A sum of squares for the Ising model in a tilted field on an open chain of three sites

Each site has a spin ½ with Pauli matrices X, Y, Z, and a string is a product of these. Enclose the lowest eigenvalue E₀ of
  (a) H = −Z₁Z₂ − Z₂Z₃ − 5X₁ − 2X₂ − 5X₃ − 2Z₁ − Z₂ − 2Z₃
  (b) H = 4Z₁Z₂ + 4Z₂Z₃ − 5X₁ − 5X₂ − 5X₃ − Z₁ − Z₂ − Z₃
  (c) H = Z₁Z₂ + 2Z₂Z₃ − 3X₁ − 4X₂ − 2X₃ − Z₁ − Z₂ − 2Z₃

Bounds are rounded outwards (lower ones down, upper ones up). Unless stated otherwise, percentages come from the rounded numbers as printed.

(a) Giving each term its own lowest eigenvalue, E₀ ≥ −19. The aim is to write the energy as a constant plus squares A†A, whose means cannot be negative. H is unchanged by the site permutation (1 3). Average the ground state over the group that this generates, and write ≃ between operators that then have equal means. Then H ≃ −2Z₁Z₂ − 10X₁ − 2X₂ − 4Z₁ − Z₂. In A†A, two strings with real coefficients leave a cross term only if they commute, and a relative factor i reverses that. Take
  A₁ = 6 − Z₂Z₃ − 5X₃ − 2Z₃
    A₁² = 66 − 12Z₂Z₃ − 60X₃ − 24Z₃ + 4Z₂ ≃ 66 − 12Z₁Z₂ − 60X₁ − 24Z₁ + 4Z₂
  A₂ = 5 − 8Z₂ + 6iY₂
    A₂†A₂ = 125 − 80Z₂ − 96X₂
Let W = 8A₁² + A₂†A₂, and compare it with the energy term by term:
operator | coefficient in W | in 48H
Z₁Z₂ | 8·(−12) = −96 | −96
X₁ | 8·(−60) = −480 | −480
X₂ | −96 | −96
Z₁ | 8·(−24) = −192 | −192
Z₂ | 8·4 − 80 = −48 | −48
1 | 8·66 + 125 = 653 | 0
So 48H ≃ W − 653. As ⟨W⟩ ≥ 0, E₀ ≥ −653/48 ≥ −13.6042.

For an upper bound, take these blocks side by side (unnormalized, with Z = 1 on ↑):
  7|↑↑⟩ + 3|↑↓⟩ + 4|↓↑⟩ + 2|↓↓⟩ on sites 1 and 2, with ⟨X₁⟩ = 34/39, ⟨Z₁⟩ = 19/39, ⟨X₂⟩ = 29/39, ⟨Z₂⟩ = 2/3, ⟨Z₁Z₂⟩ = 14/39
  5|↑⟩ + 3|↓⟩ on site 3, with ⟨X₃⟩ = 15/17, ⟨Z₃⟩ = 8/17
A term's mean is the product of its parts' means in the blocks. This gives ⟨H⟩ = −14/39 − (2/3)·(8/17) − 5·(34/39) − 2·(29/39) − 5·(15/17) − 2·(19/39) − 2/3 − 2·(8/17) = −527/39 ≤ −13.5128.

Hence −13.6042 ≤ E₀ ≤ −13.5128, a gap of 0.68% of the trial energy's depth below the spectrum's mean (at 0). Numerically (uncertified) E₀ ≈ −13.5465, so the lower bound has 63% of the slack. Of the unrounded lower bound's slack in the ground state, in shares rounded to add up, the squares in turn hold 63%, 37%.

(b) Term by term, E₀ ≥ −26. Average as before. Then H ≃ 8Z₁Z₂ − 10X₁ − 5X₂ − 2Z₁ − Z₂. Take
  A₁ = 5 + 2Z₁Z₂ − 5X₂
    A₁² = 54 + 20Z₁Z₂ − 50X₂
  A₂ = 6 + 3Z₁Z₂ − 5X₁ − Z₁
    A₂² = 71 + 36Z₁Z₂ − 60X₁ − 12Z₁ − 6Z₂
Let W = 3A₁² + 5A₂²:
operator | in W | in 30H
Z₁Z₂ | 3·20 + 5·36 = 240 | 240
X₁ | 5·(−60) = −300 | −300
X₂ | 3·(−50) = −150 | −150
Z₁ | 5·(−12) = −60 | −60
Z₂ | 5·(−6) = −30 | −30
1 | 3·54 + 5·71 = 517 | 0
So 30H ≃ W − 517. Thus E₀ ≥ −517/30 ≥ −17.2334.

For an upper bound, take the state:
  3|↑↑↑⟩ + 3|↑↑↓⟩ + 6|↑↓↑⟩ + 3|↑↓↓⟩ + 3|↓↑↑⟩ + 4|↓↑↓⟩ + 3|↓↓↑⟩ + 2|↓↓↓⟩ on sites 1, 2 and 3, with ⟨X₁⟩ = ⟨X₃⟩ = 90/101, ⟨Z₁⟩ = ⟨Z₃⟩ = 25/101, ⟨X₂⟩ = 88/101, ⟨Z₂⟩ = −15/101, ⟨Z₁Z₂⟩ = ⟨Z₂Z₃⟩ = −39/101
This gives ⟨H⟩ = 4·(−39/101) + 4·(−39/101) − 5·(90/101) − 5·(88/101) − 5·(90/101) − 25/101 + 15/101 − 25/101 = −1687/101 ≤ −16.7029.

Hence −17.2334 ≤ E₀ ≤ −16.7029, a gap of 3.2% of the trial energy's depth below the spectrum's mean (at 0). Numerically E₀ ≈ −16.7401, so the lower bound has 93% of the slack. The squares hold 66%, 34%.

(c) Term by term, E₀ ≥ −16. Take
  A₁ = 2 − Z₂ − 3Z₃ + 2iY₃
    A₁†A₁ = 18 − 4Z₂ − 12Z₃ + 6Z₂Z₃ − 12X₃
  A₂ = 4 + Z₂Z₃ − 4X₂
    A₂² = 33 + 8Z₂Z₃ − 32X₂
  A₃ = 3 + Z₁Z₂ − 3X₁ − Z₁
    A₃² = 20 + 6Z₁Z₂ − 18X₁ − 6Z₁ − 2Z₂
Let W = 4A₁†A₁ + 3A₂² + 4A₃²:
operator | in W | in 24H
Z₁Z₂ | 4·6 = 24 | 24
Z₂Z₃ | 4·6 + 3·8 = 48 | 48
X₁ | 4·(−18) = −72 | −72
X₂ | 3·(−32) = −96 | −96
X₃ | 4·(−12) = −48 | −48
Z₁ | 4·(−6) = −24 | −24
Z₂ | 4·(−4) + 4·(−2) = −24 | −24
Z₃ | 4·(−12) = −48 | −48
1 | 4·18 + 3·33 + 4·20 = 251 | 0
So 24H = W − 251. Thus E₀ ≥ −251/24 ≥ −10.4584.

For an upper bound, take the state:
  5|↑↑↑⟩ + 3|↑↑↓⟩ + 7|↑↓↑⟩ + 2|↑↓↓⟩ + 4|↓↑↑⟩ + 2|↓↑↓⟩ + 4|↓↓↑⟩ + |↓↓↓⟩ on sites 1, 2 and 3, with ⟨X₁⟩ = 28/31, ⟨Z₁⟩ = 25/62, ⟨X₂⟩ = 59/62, ⟨Z₂⟩ = −4/31, ⟨X₃⟩ = 41/62, ⟨Z₃⟩ = 22/31, ⟨Z₁Z₂⟩ = −11/62, ⟨Z₂Z₃⟩ = −8/31
This gives ⟨H⟩ = −11/62 + 2·(−8/31) − 3·(28/31) − 4·(59/62) − 2·(41/62) − 25/62 + 4/31 − 2·(22/31) = −317/31 ≤ −10.2258.

Hence −10.4584 ≤ E₀ ≤ −10.2258, a gap of 2.3% of the trial energy's depth below the spectrum's mean (at 0). Numerically E₀ ≈ −10.2661, so the lower bound has 83% of the slack. The squares hold 41%, 19%, 40%.